Certifying the spin gap of a C₁₂H₁₂ non-Kekulé diradical with one hexagon in the extended Hubbard model

The molecule is C₁₂H₁₂, with the SMILES [CH2]C(=C)c1cc(C=C)ccc1[CH2]. Its 12 carbons, numbered in that order, have one π orbital each, and the 12 bonds are 1–2–3, 4–5–6–7–8, 9–10–11–12, 2–4, 4–11 and 6–9. The Hamiltonian is H = −t Σ hᵢⱼ + U Σ nᵢ↑nᵢ↓ + V Σ (nᵢ − 1)(nⱼ − 1), where hᵢⱼ = Σσ (c†ᵢσ cⱼσ + h.c.) hops along a bond. Here t = 1, U = 4 and V = 1.5 on the bonds, so energies are in units of t.

For 12 π electrons in this finite lattice model, E(S) is the lowest energy with total spin S. Which spin lies lowest, and by how much?

Bounds are rounded outwards (lower ones down, upper ones up). Gaps and ratios come from the rounded numbers.

The Hückel levels are ±2.317, ±1.759, ±1.469, ±0.855, ±0.805 and 0 (twice), so 12 free electrons leave an open shell, with two in the two orbitals at 0. That level is spanned by |1⟩ − |3⟩ and |1⟩ − |4⟩ + |6⟩ − |8⟩ − |10⟩ + 2|12⟩. Atoms 1, 3, 4, 6, 8, 10 and 12 form one sublattice, against five in the other, so Ovchinnikov's rule suggests S = 1. The table has the first four of the seven possible spins.

S | multiplets | free electrons | E(S) ≤ (Lanczos vector)
0 | 226,512 | −14.41 | −8.540
1 | 382,239 | −14.41 | −8.610
2 | 196,625 | −12.80 | −7.620
3 | 44,044 | −11.09 | −6.523

The trial states suggest Δ = E(0) − E(1) ≈ 0.070, but a positive lower bound on Δ needs a lower bound on E(0) above −8.610. We minimize ⟨H⟩ over moments for which ⟨A†B⟩ is a positive semidefinite matrix, and verify the dual solution in interval arithmetic. The sector enters as ⟨A†Z⟩ = 0 for Z = Σnᵢ − 12 and the total Sᶻ − S and S⁺, which annihilate a multiplet's top state. Moments are averaged over particle–hole conjugation and the symmetry (1↔3). Rung 0 draws A and B from 1, cᵢσ, nᵢ, nᵢ↑nᵢ↓, cᵢ↑cᵢ↓ and the spins Sᵢ, and each later rung adds a family, all together with adjoints, spin-rotated images and i ↔ j.

rung | added | moments | seconds | E(0) ≥ | E(1) ≥ | Δ ≥ | Δ ≤
0 | – | 265 and 469 | 0.5 | −14.411 | −14.411 | −5.801 | 5.871
1 | nᵢ↓cᵢ↑ on the 12 atoms | 346 and 636 | 0.8 | −12.452 | −12.264 | −3.842 | 3.724
2 | c†ᵢσ cⱼσ′ and cᵢσ cⱼσ′ on the 12 bonds | 737 and 1565 | 5.8 | −9.595 | −9.431 | −0.985 | 0.891
3 | Sᶻᵢcⱼ↑ + S⁻ᵢcⱼ↓ on the 12 bonds | 1019 and 2130 | 9.1 | −9.350 | −9.270 | −0.740 | 0.730
4 | nᵢcⱼ↑ on the 12 bonds | 1465 and 3037 | 23 | −9.156 | −9.063 | −0.546 | 0.523
5 | c†ⱼ↓cᵢ↑cᵢ↓ on the 12 bonds | 2075 and 4272 | 51 | −9.061 | −8.958 | −0.451 | 0.418

No rung proves Δ > 0: the last leaves 0.521 between the bounds on E(0), which is 7.4 times the expected gap. The differences of each rung's two lower bounds, −0.188, −0.164, −0.080, −0.093 and −0.103 from rung 1 on, are only estimates, and rungs 1, 2, 3, 4 and 5 have the sign opposite to the trial states'.

Fixing Sᶻ = 0 alone could never prove this order, since the triplet has such a component too. At rung 3 the bound with no condition on the spin is −9.377, against −9.350 for S = 0.

Some uncertified moments at rung 5, beside the symmetry-averaged trial states', are:

moment | S = 0, optimum | S = 0, trial | S = 1, optimum | S = 1, trial
⟨Sᶻ₁⟩ | 0.000 | 0.000 | 0.302 | 0.322
⟨Sᶻ₂⟩ | 0.000 | 0.000 | −0.085 | −0.110
⟨Sᶻ₄⟩ | 0.000 | 0.000 | 0.086 | 0.117
⟨Sᶻ₅⟩ | 0.000 | 0.000 | −0.018 | −0.072
⟨Sᶻ₆⟩ | 0.000 | 0.000 | 0.067 | 0.096
⟨Sᶻ₇⟩ | 0.000 | 0.000 | −0.020 | −0.041
⟨Sᶻ₈⟩ | 0.000 | 0.000 | 0.072 | 0.075
⟨Sᶻ₉⟩ | 0.000 | 0.000 | −0.016 | −0.063
⟨h₁₂⟩ | 1.102 | 1.170 | 1.105 | 1.135
⟨h₂₄⟩ | 0.761 | 0.509 | 0.739 | 0.652
⟨h₄₅⟩ | 1.216 | 1.286 | 1.172 | 1.189
⟨h₄,₁₁⟩ | 0.890 | 0.963 | 0.913 | 0.929
⟨h₅₆⟩ | 1.081 | 1.040 | 1.093 | 1.118
⟨h₆₇⟩ | 0.792 | 0.693 | 0.768 | 0.688
⟨h₆₉⟩ | 1.030 | 1.113 | 1.026 | 1.039
⟨h₇₈⟩ | 1.495 | 1.575 | 1.508 | 1.579
electrons per orbital at −0.855 | 1.808 | 1.823 | 1.782 | 1.820
electrons per orbital at −0.805 | 1.786 | 1.812 | 1.773 | 1.810
electrons per orbital at 0.000 | 1.000 | 1.000 | 1.000 | 1.000
electrons per orbital at 0.805 | 0.214 | 0.188 | 0.227 | 0.190

For other values of V the first rungs give these lower bounds on Δ.

V | E(1) ≤ | E(0) ≤ | difference | rung 1 | rung 2 | rung 3
0 | −6.689 | −6.614 | 0.075 | −1.159 | −1.036 | −0.406
0.5 | −7.220 | −7.145 | 0.075 | −1.806 | −0.999 | −0.472
1 | −7.845 | −7.771 | 0.074 | −2.674 | −0.984 | −0.553
2 | −9.635 | −9.578 | 0.057 | −5.567 | −1.214 | −1.174
4 | −22.904 | −22.904 | 0.000 | −6.784 | −2.215 | −2.215